Sum-rule bounds on the π polarizability of [OCHCHCHO]⁻

C₃H₃O₂⁻ is the planar all-trans zigzag O–CH–CH–CH–O, numbered 1 to 5 in that order. Its chain bonds lie in the yz plane at ±30° to +y, with the even atoms towards +z, and all its angles are 120°. Its bonds, and their symmetric copies, are O1–C2 = 1.25, C2–C3 = 1.42 and C–H = 1.09 Å. Ĥ is the Coulomb Hamiltonian of 6 π electrons (32 more are frozen) in 5 orbitals: π₁² π₂² π₃² of Hartree–Fock (RHF) in cc-pVDZ, and the 2 virtual π combinations closest to the STO-3G space. Its rounded integrals define a finite-basis problem, not the continuum one. Energies are in Eh, with totals counted from E(RHF) = −265.079 Eh. The Fock levels are π₁ −0.335 (23% each on O1 and O5), π₂ −0.296 (34% each on O1 and O5), π₃ −0.097 (54% on C3), π₄ 0.415 (35% each on C2 and C4) and π₅ 0.580 (32% on C3). Percentages are uncertified weights of orbitals on atoms and, below, of vectors in excitations i → a of the RHF determinant (only the largest are listed).

ψ is the lowest of 28 ¹A₁ states (in C₂v). An excited state n, at ω above it, has strength s = |⟨n|Y|ψ⟩|², where Y sums the electrons' coordinates. Bound α_yy = 2Σs/ω, and likewise α_zz, in atomic units, from the sums m_k = Σsωᵏ, which are expectation values in ψ, and a sharp floor under ω. Bounds are rounded outwards. Widths are taken from the printed bounds; other table entries, intermediate steps and diagnostics use unrounded values.

Y takes ψ into 22 excited ¹B₂ states, as 85% π₃ → π₄. The lowest (87% π₃ → π₄) has ω ≥ Δ = 0.274. Both ψ and Δ come from an untimed diagonalization, and are then verified. The sums are m₀ = 7.06558, m₁ = 2.05834, m₂ = 0.641885 and m₃ = 0.232675. Putting every ω at Δ gives Unsöld's α_yy ≤ 2m₀/Δ = 14.131/0.274 ≈ 51.6. The mean is a₁ = m₁/m₀ = 0.29132, so by convexity α_yy ≥ 14.131/0.29132 ≈ 48.5. With the variance b₁² = m₂/m₀ − a₁² ≈ 0.005980, the worst case is a 2×2 matrix with elements a₁, b₁ and a* that has one level at Δ. That needs a* = 0.274 + 0.005980/(0.29132 − 0.274) ≈ 0.6193, so α_yy ≤ 14.131/(0.29132 − 0.005980/0.6193) ≈ 50.2. From m₃ the true element is a₂ ≈ 0.7899, and 14.131/(0.29132 − 0.005980/0.7899) ≈ 49.80 is a lower bound again. In general the sums through m_2k fix k Lanczos steps, and α_yy = 2m₀/(a₁ − b₁²/(a₂ − b₂²/…)). As the derivatives of 1/ω alternate in sign, this is too low when cut off after a_k (Gauss), and too high when closed by the a* that puts a pole at Δ (Radau):
k | a_k | b_k | a* | α_yy ≥ | ≤ | width/middle
1 | 0.2913 | 0.07733 | 0.6193 | 48.5 | 50.2 | 3.4%
2 | 0.7899 | 0.3053 | 0.8202 | 49.80 | 50.03 | 0.46%
3 | 0.9292 | 0.2769 | 0.9777 | 49.995 | 50.017 | 0.044%
4 | 1.198 | 0.3274 | 0.7611 | 50.0124 | 50.0149 | 0.0050%

The 4 steps take 0.2 ms. At k = 2, Gauss puts the rounded strengths 6.907 at 0.280 and 0.159 at 0.802, and Radau 6.629 at 0.274, 0.406 at 0.513 and 0.030 at 1.114. The uncertified spectrum's main lines are 6.62 at 0.274 (87% π₃ → π₄), 0.204 at 0.457 (64% π₁ → π₄) and 0.196 at 0.543 (63% π₂ → π₅). Radau's pole at Δ gives 97% of its bound, and the real level 97% of α_yy. The upper side has 5.3% of the unrounded slack. The oscillator strengths sum to 2m₁ = 4.12, against 6 active electrons.

Z takes ψ into 27 excited ¹A₁ states, as 47% π₁ → π₅, 35% π₂ → π₄ and 13% π₃ → π₅. The lowest (50% π₃ → π₅) has ω ≥ Δ = 0.386. Here m₀ = 1.241, so α_zz ≤ 2.482/0.386 ≈ 6.5, and then:
k | a_k | b_k | a* | α_zz ≥ | ≤ | width/middle
1 | 0.5446 | 0.1254 | 0.4852 | 4.55 | 4.85 | 6.4%
2 | 0.7789 | 0.3064 | 0.7057 | 4.732 | 4.771 | 0.82%
3 | 0.8353 | 0.2817 | 0.9985 | 4.7631 | 4.7671 | 0.084%

By each table's last row, the difference α_yy − α_zz lies in [45.2453, 45.2518], and its sign is settled at k = 1. At a frequency ν < 0.274, 2/ω becomes 1/(ω − ν) + 1/(ω + ν). At k = 4, the ν² coefficient of α_yy lies in [649.42, 649.80], and α_yy(ν) in:
ν | k = 1 | k = 2 | k = 4
0.082 | [52.6, 55.1] | [54.45, 54.83] | [54.8047, 54.8106]
0.16 | [69.4, 75.7] | [73.8, 75.3] | [75.146, 75.183]
0.25 | [184, 295] | [246, 292] | [287.5, 290.4]

Changing O1–C2 from 1.25 Å, with new orbitals:
O1–C2 | Δ | m₀ | a₁ | b₁ | α_yy at k = 1 | at k = 4
1.10 Å | 0.329 | 5.607 | 0.3715 | 0.112 | [30.1, 32.0] | [31.8195, 31.8211]
1.40 Å | 0.227 | 8.512 | 0.2345 | 0.0613 | [72.5, 74.3] | [74.0017, 74.0077]
1.50 Å | 0.202 | 9.236 | 0.2081 | 0.0596 | [88.7, 90.8] | [90.5460, 90.5527]

So α_yy rises at each step from 1.10 Å to 1.50 Å.